Is the ground state in a magnetic field rotationally symmetric?

(a) A particle in the plane has H = −∇² − BL + B²r²/4 + v, with L its angular momentum, B = 2 and v = r²/2 + 8/r. Let E(m) be its lowest energy with L = m. Without a field the ground state has m = 0. Prove or refute that it still has.
(b) As in (a), with B = 3.
(c) As in (a), with B = 10.

Bounds are rounded outwards (lower ones down, upper ones up). Differences and percentages come from the rounded numbers as printed.

(a) For ψ = rᵐe^(imθ)f(r) with m ≥ 0, f is a radial function in 2m + 2 dimensions with V = v + B²r²/4 − mB, and E(−m) = E(m) + 2mB.

For m = 4, V = 3r²/2 − 8 + 8/r. The state f = e^(−a²r²/2) has ⟨rⁿ⁺²⟩/⟨rⁿ⟩ = (n + 10)/(2a²) and ⟨r⟩ = 315√π/(256a), and kinetic energy 5a². So ⟨H⟩ = 5a² + 15/(2a²) − 8 + 35√π·a/16, which has a minimum near a = 1.02, and a = 1 gives E(4) ≤ 5 + 15/2 − 8 + 35√π/16 = 9/2 + 35√π/16 < 8.38.

For m = 0, V = 3r²/2 + 8/r. For real W(r), integrating ‖ψ′ + Wψ‖² by parts gives H = A†A + U, with A = d/dr + W and U = V + div W − W², where div W = W′ + W/r (it is enough to treat ψ that vanish near r = 0). As A†A ≥ 0, E(0) ≥ inf U, and a number lies under U if the difference can be written with no negative term. With W = ar, U = (3/2 − a²)r² + 2a + 8/r, and inf U is largest near a = 0.468. For W = r/2,
  div W = 1 and W² = r²/4
  U = 5r²/4 + 1 + 8/r
  r(U − 73/8) = 5r³/4 − 65r/8 + 8 = (r − 3/2)²(5r/4 + 95/32) + (25/32)(r − 13/10)² ≥ 0
so E(0) ≥ 73/8 > 9.12.

So the claim is false. Uncertified, the levels for m = 0 to 5 are 10.739, 9.302, 8.647, 8.389, 8.345 and 8.428. The proved E(0) − E(4) ≥ 9.12 − 8.38 = 0.74 is 31% of the numerical difference.

(b) For m = 5, V = 11r²/4 − 15 + 8/r. The state f = e^(−a²r²/2) has ⟨rⁿ⁺²⟩/⟨rⁿ⟩ = (n + 12)/(2a²) and ⟨r⟩ = 693√π/(512a), and kinetic energy 6a². So ⟨H⟩ = 6a² + 33/(2a²) − 15 + 63√π·a/32, which has a minimum near a = 1.22, and a = 5/4 gives E(5) ≤ 75/8 + 264/25 − 15 + 315√π/128 < 9.30.

For m = 0, V = 11r²/4 + 8/r. With W = ar, U = (11/4 − a²)r² + 2a + 8/r, and inf U is largest near a = 0.687. For W = r,
  div W = 2 and W² = r²
  U = 7r²/4 + 2 + 8/r
  r(U − 98/9) = 7r³/4 − 80r/9 + 8 = (r − 4/3)²(7r/4 + 9/2) + r²/6 ≥ 0
so E(0) ≥ 98/9 > 10.88.

So the claim is false. Uncertified, the levels for m = 0 to 5 are 13.407, 11.254, 10.196, 9.655, 9.381 and 9.262. The proved E(0) − E(5) ≥ 10.88 − 9.3 = 1.58 is 38% of the numerical difference.

(c) For m = 5, V = 51r²/2 − 50 + 8/r. The state f = e^(−a²r²/2) has ⟨rⁿ⁺²⟩/⟨rⁿ⟩ = (n + 12)/(2a²) and ⟨r⟩ = 693√π/(512a), and kinetic energy 6a². So ⟨H⟩ = 6a² + 153/a² − 50 + 63√π·a/32, which has a minimum near a = 2.18, and a = 9/4 gives E(5) ≤ 243/8 + 272/9 − 50 + 567√π/128 < 18.45.

For m = 0, V = 51r²/2 + 8/r. With W = ar, U = (51/2 − a²)r² + 2a + 8/r, and inf U is largest near a = 2.73. For W = 3r,
  div W = 6 and W² = 9r²
  U = 33r²/2 + 6 + 8/r
  r(U − 151/6) = 33r³/2 − 115r/6 + 8 = (33/2)r(r − 2/3)² + 22(r − 53/88)² + 7/352 ≥ 0
so E(0) ≥ 151/6 > 25.16.

So the claim is false. Uncertified, the levels for m = 0 to 5 are 30.708, 24.413, 21.603, 20.023, 19.009 and 18.304. The proved E(0) − E(5) ≥ 25.16 − 18.45 = 6.71 is 54% of the numerical difference.